Driven Jaynes–Cummings model: lowest level of a sector

A doublet (σz = ±1, σ₊ = σ₋† = |↑⟩⟨↓|) couples to an untruncated oscillator a. In units of a's quantum,
H = a†a + 2.5σz + 0.6(aσ₊ + a†σ₋) + (σ₊ + σ₋).
Enclose the lowest energy E among the states that H connects to |0,↓⟩ (no quanta).

Bounds are rounded outwards (lower ones down, upper ones up). Gaps, misses and percentage errors come from the printed numbers.

aσ₊ annihilates |0,↓⟩, and σ₊ and a†σ₋ alternately generate |0,↓⟩, |0,↑⟩, |1,↓⟩, |1,↑⟩, |2,↓⟩, …. In this chain d(n) = ⟨n|H|n⟩ and β(n) = ⟨n−1|H|n⟩², counting sites from 0.
|j,↓⟩: d(2j) = j − 2.5, β(2j) = 0.36j.
|j,↑⟩: d(2j+1) = j + 2.5, β(2j+1) = 1.
Thus d = −2.5, 2.5, −1.5, 3.5, −0.5, 4.5, 0.5, 5.5, … and β = 0, 1, 0.36, 1, 0.72, 1, 1.08, 1, ….

For any weight q > 0, a link can lower the energy by at most qψ(n)² + (β/q)ψ(n−1)², by a completed square. So H ≥ diag R, with R(n) = d(n) − q(n) − β(n+1)/q(n+1) and q(0) = 0. The weights q(2j) = j and q(2j+1) = 4 give
R(2j) = j − 2.5 − j − 0.25 = −2.75,
R(2j+1) = j + 2.5 − 4 − 0.36 = j − 1.86.
So R = −2.75, −1.86, −2.75, −0.86, −2.75, … and E ≥ R(0) = −2.75.

Now keep sites 0 to 3 exact. For the tail, q(2j) = 0.9j and q(2j+1) = 5 give
R(2j) = j − 2.5 − 0.9j − 0.2 = 0.1j − 2.7,
R(2j+1) = j + 2.5 − 5 − 0.4 = j − 2.9.
Beyond site 3, R(n) ≥ R(4) = −2.5 ≥ x = −2.706, so there the pivots of H − x, eliminated inwards by p(n) = d(n) − x − β(n+1)/p(n+1), are at least q(n). From q(4) = 1.8, rounding down:
p(3): 6.206 − 0.72/1.8 → 5.806
p(2): 1.206 − 1/5.806 → 1.0337
p(1): 5.206 − 0.36/1.0337 → 4.8577
p(0): 0.206 − 1/4.8577 → 0.0001
All are positive, so E ≥ −2.706. The state ψ = (100, −21, 12, −2) has Σψ² = 10589 and Σdψ² = −25000 + 1102.5 − 216 + 14 = −24099.5, and the links subtract 2(2100√1 + 252√0.36 + 24√1) ≥ 4550.4, so ⟨H⟩ ≤ (−24099.5 − 4550.4)/10589 ≤ −2.7056.

The coupling lowers the level by S = d(0) − E ≈ 0.206. Each row is a separate certificate, whose pivots keep more digits than the worked ones.
last site kept | lower (pivots) | upper (chain cut there) | gap/S | time
1 | −2.708 | −2.692 | 0.078 | 2 ms
2 | −2.7063 | −2.7038 | 0.012 | 2 ms
3 | −2.70587 | −2.70571 | 7.8e-4 | 3 ms
4 | −2.705848 | −2.705834 | 6.8e-5 | 3 ms
5 | −2.70584408 | −2.70584353 | 2.7e-6 | 3 ms
6 | −2.705844021 | −2.705843989 | 1.6e-7 | 2 ms

The bound −2.75 misses by 21% of S, of which 82% is ⟨R⟩ − R(0) and 18% the dropped squares. Uncertified, ⟨a†a⟩ ≈ 0.0140 and ⟨σz⟩ ≈ −0.919.

Second-order perturbation theory about site 0 gives −2.5 − 1/5 ≈ −2.7000, which is too high by 2.8% of S. Fourth order adds (1/5²)(1/5 − 0.36/1) ≈ −0.0064, and the sum, −2.7064, is too low by 0.27% of S.

With the couplings scaled by λ, new round weights, and the miss and S taken from each row's upper bound:
λ | bound from the least R | E | its miss/S
0.25 | −2.52250 | [−2.51253, −2.51252] | 80%
0.5 | −2.5625 | [−2.5504, −2.5503] | 24%
1.5 | −3.0625 | [−2.9760, −2.9759] | 18%
2 | −3.500 | [−3.367, −3.366] | 15%
3 | −4.750 | [−4.480, −4.479] | 14%